Bounds on the magnetization curve of the mixed-spin (1/2, 1) Heisenberg antiferromagnet on a partly diamond-decorated Cairo pentagonal lattice, J = (1/4, 1/4, 1)

Spins 1/2 (A sites) and 1 (B and C sites) sit on the infinite Cairo pentagonal lattice with each bond of one kind replaced by a bonded pair of sites, each joined to both its ends. Its 2D cell has ten sites (A1, A2, B1 to B4, C1 to C4), and B3(0,−1) is B3 shifted by (0,−1) cells. Each cell's 18 bonds form three symmetry classes:
class 1, J₁ = 1/4: A1–B1, A1–B2, A1–B3(0,−1), A1–B4(−1,0), A2–B1, A2–B2(1,0), A2–B3, A2–B4(0,1) (original bonds, making a connected net)
class 2, J₂ = 1/4: B1–C1, B1–C2, B2–C3, B2–C4, B3–C3, B3–C4, B4–C1, B4–C2 (making squares)
class 3, J₃ = 1: C1–C2, C3–C4 (making dimers)
H = Σ J Sᵢ·Sⱼ − h Σ Sᶻᵢ counts each bond once, with ħ = 1. Bound the ground-state energy per site e at every h ≥ 0, and the field h* at which all spins become polarized.

Decimal bounds and ranges are rounded outwards (lower ends down, upper ends up), the cone's coefficient of sin²θ up and its highest h down. Gaps and the trial energy's size come from the rounded bounds.

Let c₁, c₂, c₃ be the mean of ⟨S·S⟩ over each class, and m that of ⟨Sᶻ⟩, which by site letter is m = (1/5)m(A) + (2/5)m(B) + (2/5)m(C). Then e = (1/5)c₁ + (1/5)c₂ + (1/5)c₃ − hm. A piece with total spin T has Tᶻ ≤ T, so any rising line under its levels, plotted against T, is an operator inequality in Tᶻ. Averaged over the piece's symmetry copies, it holds for these means in any state. S₁, S₂, … are a piece's spins as listed, and a sum of spins shares its letter with its quantum number.

The bond A1–B1 has levels −1, 1/2 at T = 1/2, 3/2, so c₁ ≥ max[−1, (3/2)m(A) + (3/2)m(B) − 7/4].
The bond B1–C1 has levels −2, −1, 1 at T = 0, 1, 2, so c₂ ≥ max[−2, m(B) + m(C) − 2, 2m(B) + 2m(C) − 3].
The bond C1–C2 likewise gives c₃ ≥ max[−2, 2m(C) − 2, 4m(C) − 3].
(a) On the triangle {B4, C1, C2}, T = S₁+S₂+S₃ gives S₁·S₂ + S₁·S₃ + S₂·S₃ = (1/2)T(T+1) − 3. Its lowest level for each T is −3, −2, 0, 3 at T = 0, 1, 2, 3, and Tᶻ averages to m(B) + 2m(C). So
  2c₂ + c₃ ≥ max[−3, m(B) + 2m(C) − 3, 2m(B) + 4m(C) − 4, 3m(B) + 6m(C) − 6].
(b) On the four-arm star {A1, B1, B2, B3(0,−1), B4(−1,0)}, K = S₂+S₃+S₄+S₅ and T = S₁+K give S₁·K = (1/2)T(T+1) − (1/2)K(K+1) − 3/8. Its lowest level for each T is −1, −3/2, −2, −5/2, 2 at T = 1/2, 3/2, 5/2, 7/2, 9/2, and Tᶻ averages to m(A) + 4m(B). So
  4c₁ ≥ max[−5/2, (9/2)m(A) + 18m(B) − 73/4].
(c) On the braced square {B1, B4, C1, C2}, K = S₁+S₂, L = S₃+S₄ and T = K+L give K·L + 3S₃·S₄ = (1/2)T(T+1) + L(L+1) − (1/2)K(K+1) − 6. Its lowest level for each T is −6, −6, −6, −1, 7 at T = 0, 1, 2, 3, 4, and Tᶻ averages to 2m(B) + 2m(C). So
  4c₂ + 3c₃ ≥ max[−6, 10m(B) + 10m(C) − 16, 16m(B) + 16m(C) − 25].

Minimizing e under these, with c₁ ≤ 1/2, c₂ ≤ 1, c₃ ≤ 1, |m(A)| ≤ 1/2, |m(B)| ≤ 1 and |m(C)| ≤ 1, gives a broken line:
h | optimal c₁, c₂, c₃ | optimal m(A), m(B), m(C) | e ≥
0 to 1/4 | −5/8, 0, −2 | −1/6, 11/12, 0 | −21/40 − (1/3)h
1/4 to 1 | −5/8, −1/24, −35/18 | −1/6, 11/12, 1/36 | −47/90 − (31/90)h
1 to 13/9 | −5/8, −1/24, −23/12 | −1/6, 11/12, 1/24 | −31/60 − (7/20)h
13/9 to 3/2 | 1/2, 0, −2 | 1/2, 1, 0 | −3/10 − (1/2)h
3/2 to 5/2 | 1/2, 1/2, −1 | 1/2, 1, 1/2 | −(7/10)h
above 5/2 | 1/2, 1, 1 | 1/2, 1, 1 | 1/2 − (9/10)h
As e is concave in h, and its slope is at least −9/10, only the corners need proof, each by a positive combination of the inequalities. For example:
  h = 0: e = (1/20)c₃ + (1/5)c₁ + (1/20)(4c₂ + 3c₃) ≥ −1/10 − 1/8 − 3/10 = −21/40
  h = 13/9: e = (23/270)(2c₁ − 3m(A) − 3m(B)) + (1/10)(c₃ − 2m(C)) + (1/90)(2c₂ + c₃ − m(B) − 2m(C)) + (4/45)(2c₂ + c₃ − 2m(B) − 4m(C)) + (1/270)(8c₁ − 9m(A) − 36m(B)) ≥ −161/540 − 1/5 − 1/30 − 16/45 − 73/540 = −46/45
  h = 5/2: e = (1/5)(−m(A)) + (2/5)(−m(B)) + (1/10)(2c₁ − 3m(A) − 3m(B)) + (1/10)(c₃ − 4m(C)) + (1/10)(2c₂ + c₃ − 3m(B) − 6m(C)) ≥ −1/10 − 2/5 − 7/20 − 3/10 − 3/5 = −7/4

Trial states give upper bounds. In the cone state the spins have azimuth 0° at A1, 0° at A2, 180° at B1, 180° at B2, 180° at B3, 180° at B4, 75° at C1, 285° at C2, 75° at C3, 285° at C4 in every cell, and one polar angle θ. So e ≤ −0.3249 sin²θ + (1/2) cos²θ − (9/10)h cos θ, which is least at cos θ ≈ 0.5455 h, up to 1.
State 1 has each class-3 bond at its lowest level with T = Tᶻ = 0, and the other spins up: c₁ = 1/2, c₂ = 0, c₃ = −2 and m = 1/2, so e ≤ −3/10 − (1/2)h.
State 2 has each class-3 bond at its lowest level with T = Tᶻ = 1, and the other spins up: c₁ = 1/2, c₂ = 1/2, c₃ = −1 and m = 7/10, so e ≤ −(7/10)h.
State 3 has all spins up: c₁ = 1/2, c₂ = 1, c₃ = 1 and m = 9/10, so e ≤ 1/2 − (9/10)h.

The pieces are added one at a time below. Gaps are relative to 0.324, the size of the trial energy at h = 0. The last column is what the inequalities allow once e is at most the trial energy, before that is rounded.
h | e ≥ from bonds | with (a) | with (b) | with (c) | e ≤ | gap | m over its saturated value
0 | −1.000 | −0.700 | −0.625 | −0.525 | −0.324 (cone) | 62% | ≤ 0.54
0.5 | −1.050 | −0.750 | −0.700 | −0.695 | −0.550 (state 1) | 45% | 0.05 to 0.56
1 | −1.100 | −0.900 | −0.867 | −0.867 | −0.800 (state 1) | 21% | 0.30 to 0.56
1.5 | −1.250 | −1.050 | −1.050 | −1.050 | −1.050 (state 1) | 0% | 0.55 to 0.78
2 | −1.500 | −1.400 | −1.400 | −1.400 | −1.400 (state 2) | 0% | 7/9

For 13/9 < h < 3/2 the lower bound meets state 1, which proves a magnetization plateau at m = 1/2, or 5/9 of saturation. For 3/2 < h < 5/2 the lower bound meets state 2, which proves a magnetization plateau at m = 7/10, or 7/9 of saturation. Above h = 5/2 the lower bound equals the polarized state's energy, so h* ≤ 5/2 = 2.5. The cone is lower than that state up to h = 1.833. Small tilts εu, with u = 0, 0, 0, 0, 0, 0, 0, 0, 1, −1 on A1, A2, B1, B2, B3, B4, C1, C2, C3, C4, do better. As Σ(uᵢ − uⱼ)² is 0, 4 and 4 by class, they change a cell's energy by ε²/2 times hΣSᵢuᵢ² − ΣJSᵢSⱼ(uᵢ − uⱼ)² = 2h − 5, which is negative for h < 5/2. So h* = 5/2 exactly.